The monomer–dimer gas on a three-dimensional net with coordination 4 and 6

The infinite net has sites A, B, C and D in each cell (r₁,r₂,r₃). The bonds are A–B, A–B(0,−1,0), A–D(0,0,−1), A–D(0,1,−1), B–B(1,0,0), B–C, B–C(0,1,0), C–C(1,0,0), C–D, C–D(−1,0,0), D–D(1,0,0) and their translates, where a bare letter means cell 0. Dimers cover bonds, no two sharing a site, with activity z = 1. Bound the pressure p = lim (ln Z)/N per site.

Bounds are rounded outwards (lower ones down, upper ones up), and the gaps between them come from the printed numbers.

By Heilmann–Lieb the matching polynomial's roots are real, with squares x ≤ 4(6 − 1) = 20. So p is the mean of g(x) = ½ ln(1 + x), whose derivatives alternate in sign. By Godsil, ⟨xᵏ⟩ counts closed walks of length 2k on the tree of self-avoiding paths.

From A, the paths of 1, 2, … steps number 4, 20, 92, 410, 1826, and the closed walks of 2, 4, … steps 4, 4² + 4×5 = 36, 4³ + 2×4×20 + 4×5² + 92 = 416, then 5418 and 75636.
From B, the paths of 1, 2, … steps number 6, 26, 122, 540, 2332, and the closed walks of 2, 4, … steps 6, 6² + 2×3 + 4×5 = 62, 6³ + 2×6×26 + 2×3² + 4×5² + 122 = 768, then 10440 and 150076.
From C, the paths of 1, 2, … steps number 6, 30, 128, 546, 2404, and the closed walks of 2, 4, … steps 6, 6² + 6×5 = 66, 6³ + 2×6×30 + 6×5² + 128 = 854, then 11916 and 173800.
From D, the paths of 1, 2, … steps number 6, 26, 116, 514, 2256, and the closed walks of 2, 4, … steps 6, 6² + 2×3 + 4×5 = 62, 6³ + 2×6×26 + 2×3² + 4×5² + 116 = 762, then 10228 and 144880.
With two rings of 3 bonds per cell, the mean first departs from that on the tree of all non-reversing paths at k = 3: 703 − 6×2/4 = 700.

For k = 0, 1, …, the moments mₖ = ⟨xᵏ⟩ begin 1, 11/2, 113/2, 700, 19001/2, 136098, 2020558, 30769013. The means of (20 − x)xᵏ begin 29/2, 107/2, 430, 8999/2, 53912, 701402.

A Gauss, Radau or Lobatto rule replaces the spectrum by a few weighted nodes with the same moments up to order K, fixing none, one or both ends of x's range as nodes. The others are the roots of a polynomial that is orthogonal under the weight which vanishes at those ends. The rule integrates a Hermite interpolant of g, whose remainder has one sign, so rules with a node at 0 give lower bounds and the others upper bounds.
K = 1: Lobatto gives (29/40) g(0) + (11/40) g(20), so p ≥ 0.418.
   Gauss gives g(11/2), so p ≤ 0.936.
K = 2: Radau gives (105/226) g(0) + (121/226) g(113/11), so p ≥ 0.648.
   Radau gives (841/946) g(107/29) + (105/946) g(20) ≈ 0.687 + 0.169, so p ≤ 0.856.
K = 3: Lobatto gives 0.3922 g(0) + 0.5564 g(860/107) + 0.05139 g(20) ≈ 0 + 0.612 + 0.078, so p ≥ 0.690.
   Gauss, from the roots of 35x² − 519x + 877, gives 0.674999 g(1.94487) + 0.32500 g(12.884) ≈ 0.36452 + 0.42749, so p ≤ 0.793.
K = 4: Radau, from the roots of 877x² − 16937x + 62371, gives 0.3009 g(0) + 0.4825 g(4.953) + 0.2166 g(14.36) ≈ 0 + 0.430 + 0.296, so p ≥ 0.726.
   Radau, from the roots of 4497x² − 56317x + 74431, gives 0.6037 g(1.502) + 0.3712 g(11.02) + 0.02513 g(20) ≈ 0.2768 + 0.4615 + 0.0383, so p ≤ 0.777.
K = 5: Lobatto, from the roots of 223293x² − 3798028x + 11746639, gives 0.2688 g(0) + 0.4565 g(4.064) + 0.2621 g(12.95) + 0.01259 g(20) ≈ 0 + 0.370 + 0.345 + 0.019, so p ≥ 0.734.
   Gauss, from the roots of 37536x³ − 893141x² + 5164113x − 4215355, gives 0.4926 g(0.9735) + 0.3536 g(7.559) + 0.1538 g(15.26) ≈ 0.1674 + 0.3796 + 0.2145, so p ≤ 0.762.

Gaps are relative to the last row's midpoint, p ≈ 0.750, and K = 9 is skipped.
K | p ≥ | p ≤ | gap/p
6 | 0.743 | 0.758 | 2.0%
7 | 0.7454 | 0.7534 | 1.1%
8 | 0.7478 | 0.7523 | 0.60%
10 | 0.7492 | 0.7507 | 0.20%
11 | 0.74940 | 0.75022 | 0.11%
These rules and 11 exact moments took 3 s. The Mayer series begins 11/4 − 113/8 + 350/3 − 19001/16 ≈ −1082, with growing terms. Over a range of z, K = 8 gives:
z | p ≥ | p ≤
1/4 | 0.361437 | 0.361509
1/2 | 0.53616 | 0.53693
1 | 0.7478 | 0.7523
2 | 0.988 | 1.004
4 | 1.248 | 1.288
10 | 1.609 | 1.699

The covered share of the sites is ρ = ⟨zx/(1 + zx)⟩. Its derivatives in x alternate too, and the rules without the top node are Padé approximants. These are the first few.
ρ ≤ 11z/(2 + 11z) ≤ 0.8462
ρ ≥ 121z/(22 + 226z) ≥ 0.4879
ρ ≤ (385z + 1754z²)/(70 + 1038z + 1754z²) ≤ 0.7474
ρ ≥ (9647z + 87206z²)/(1754 + 33874z + 124742z²) ≥ 0.6039
ρ ≤ (412896z + 5582983z² + 8430710z³)/(75072 + 1786282z + 10328226z² + 8430710z³) ≤ 0.6997
K = 11 gives 0.6631 ≤ ρ ≤ 0.6678. The Bethe approximation, which ignores rings, gives p ≈ 0.75016, and that is not excluded by the bounds.